⁴⁵Ti in the d3/2–f7/2 shell model with pairing and quadrupole forces, spin 1/2

⁴⁵Ti is modelled as six protons and seven neutrons outside an inert ³²S core, in the finite basis of the orbits 0d3/2 and 0f7/2 at ε = 0 and 2.9 MeV. They interact only through isovector pairing of time-reversed states, with G = 0.5 MeV (so that a J = 0 pair in one orbit gains (j + ½)G), and the force −0.15 MeV·(r₁r₂/b²)² P₂(cos θ₁₂) between distinct nucleons, for oscillator orbitals of length b. Bound E, the lowest of the 1,979 levels with spin I = 1/2 and either parity.

Bounds are rounded outwards (lower ones down, upper ones up). Gaps come from the printed numbers.

Diagonal elements of the interaction V, in MeV:
d3/2–d3/2, J = 0…3: −1.37, −0.07, 0.22, −0.07
d3/2–f7/2, J = 2…5: −0.34, 0.11, 0.29, −0.16 (T = 0) and −0.34, 0.11, 0.29, −0.16 (T = 1)
f7/2–f7/2, J = 0…7: −2.72, −0.59, −0.34, −0.03, 0.24, 0.38, 0.24, −0.34
Between J = 0 pairs in d3/2, f7/2, V ≈ [−1.37, −1.41; −1.41, −2.72].

Average over all determinants of protons (d3/2)⁴ (f7/2)², neutrons (d3/2)⁴ (f7/2)³. Pair counts times means of the unrounded V, isospin 0 then 1, are 10·(−0.0735) + 18·(−0.0442) for d3/2–d3/2 and 3.375·(−0.0804) + 6.625·0.0319 for f7/2–f7/2, with a mean of 0 for the other 40 pairs. With Σε = 14.5, this centroid, taken without regard to spin, is 12.91.

H is the sum over 78 pairs of V + (ε₁ + ε₂)/12, whose lowest eigenvalues, with their (J, T), are at least −3.284 (0⁺, 1), −0.324 (0⁺, 1), −0.103 (1⁺, 0) and −0.096 (2⁻, 0). So E ≥ 78·(−3.284) ≥ −256.16. By Sasaki's bound one pair state holds at most (13 − 1)/2 = 6 pairs, so filling the multiplets gives E ≥ 18·(−3.284) + 18·(−0.324) + 18·(−0.103) + 24·(−0.096) ≥ −69.11.

Minimizing ⟨H⟩ over two-body density matrices that obey necessary conditions gives a lower bound. Coupled to good angular momentum, the matrix has 24 entries, with ⟨I²⟩ = 3/4 and ⟨T²⟩ ≥ 3/4. D, Q and G require ⟨O†O⟩ ≥ 0 for O = aa, a†a† and a†a, and T1 and T2 require ⟨O†O + OO†⟩ ≥ 0 for a†a†a† and a†a†a, in blocks labelled by the rank, parity and isospin of O. Where a row's optimum clearly violates a block not yet imposed, one is named.
conditions | blocks, largest size | E ≥ | gap | violated eigenvalue | time
D | 16, 2 | −146.16 | 4794% | G(1⁺, 0): −9.4 | 20 ms
DQ | 32, 2 | −91.77 | 3121% | G(1⁺, 0): −4.2 | 30 ms
DG | 40, 2 | 1.03 | 266% | Q(4⁻, 0): −0.089 | 30 ms
DQG | 56, 2 | 1.20 | 260% | T2(3/2⁻, 1/2): −0.25 | 40 ms
+T1 | 89, 7 | 1.96 | 237% | T2(3/2⁻, 1/2): −0.13 | 80 ms
+T2 | 128, 20 | 4.01 | 174% | – | 0.2 s
From above, diagonalization in the better parity sector (28,177 states, 19 s) gives 9.66. So 4.01 ≤ E ≤ 9.66 MeV, with the lower bound from the +T2 row, whose own certificate isn't printed. Gaps to that upper bound are shares of 3.25 MeV, the trial state's gain below the centroid.

In the trial state, the DQG certificate's squares make up its gap of 8.46 MeV (G 85%, Q 8%, D 7%). Of its 24 G blocks, these matter most. Listed, from unrounded values, are the lowest eigenvalue at the DQ optimum, the MeV lost if the block is dropped, its squares' value in the trial state, and the main transitions in its leading square.
block | eigenvalue | loss | value | transitions
(3⁺, 0) | −4.18 | 3.2 | 1.79 | 76% f7/2→f7/2, 24% d3/2→d3/2
(5⁺, 0) | −1.41 | 2.4 | 0.97 | 100% f7/2→f7/2
(4⁻, 0) | −2.46 | 1.2 | 0.81 | 64% f7/2→d3/2, 36% d3/2→f7/2
(3⁻, 0) | −2.46 | 1.1 | 0.62 | 67% f7/2→d3/2, 33% d3/2→f7/2
(2⁻, 0) | −2.46 | 1.1 | 0.53 | 94% f7/2→d3/2, 6% d3/2→f7/2
(5⁻, 0) | −2.46 | 0.67 | 0.55 | 79% f7/2→d3/2, 21% d3/2→f7/2
(1⁺, 1) | −1.80 | 0.62 | 0.60 | 98% f7/2→f7/2
(2⁻, 1) | −0.51 | 0.60 | 0.27 | 99% f7/2→d3/2

The orbits' occupations (uncertified), and the number of pairs in the fullest J = 0 isotriplet:
optimum | d3/2 | f7/2 | pairs
DQ | 4.28 | 8.72 | 33.49
DQG | 5.59 | 7.41 | 4.37
+T1 | 6.62 | 6.38 | 4.06
+T2 | 7.29 | 5.71 | 3.67
diagonalization | 6.64 | 6.36 | 2.49

The lowest level of each of these spins, with the same H, has these two lower bounds and upper bound:
I | DQG | +T2 | E ≤
1/2 | 1.20 | 4.01 | 9.66
3/2 | 1.27 | 4.10 | 7.64
5/2 | 1.38 | 4.27 | 7.43
7/2 | 1.53 | 4.53 | 6.23
9/2 | 1.73 | 4.87 | 8.66
11/2 | 1.97 | 5.30 | 8.31
13/2 | 2.26 | 5.82 | 10.10
These figures can't order I = 1/2, 3/2, 5/2, 9/2, 11/2 or 13/2 against I = 7/2.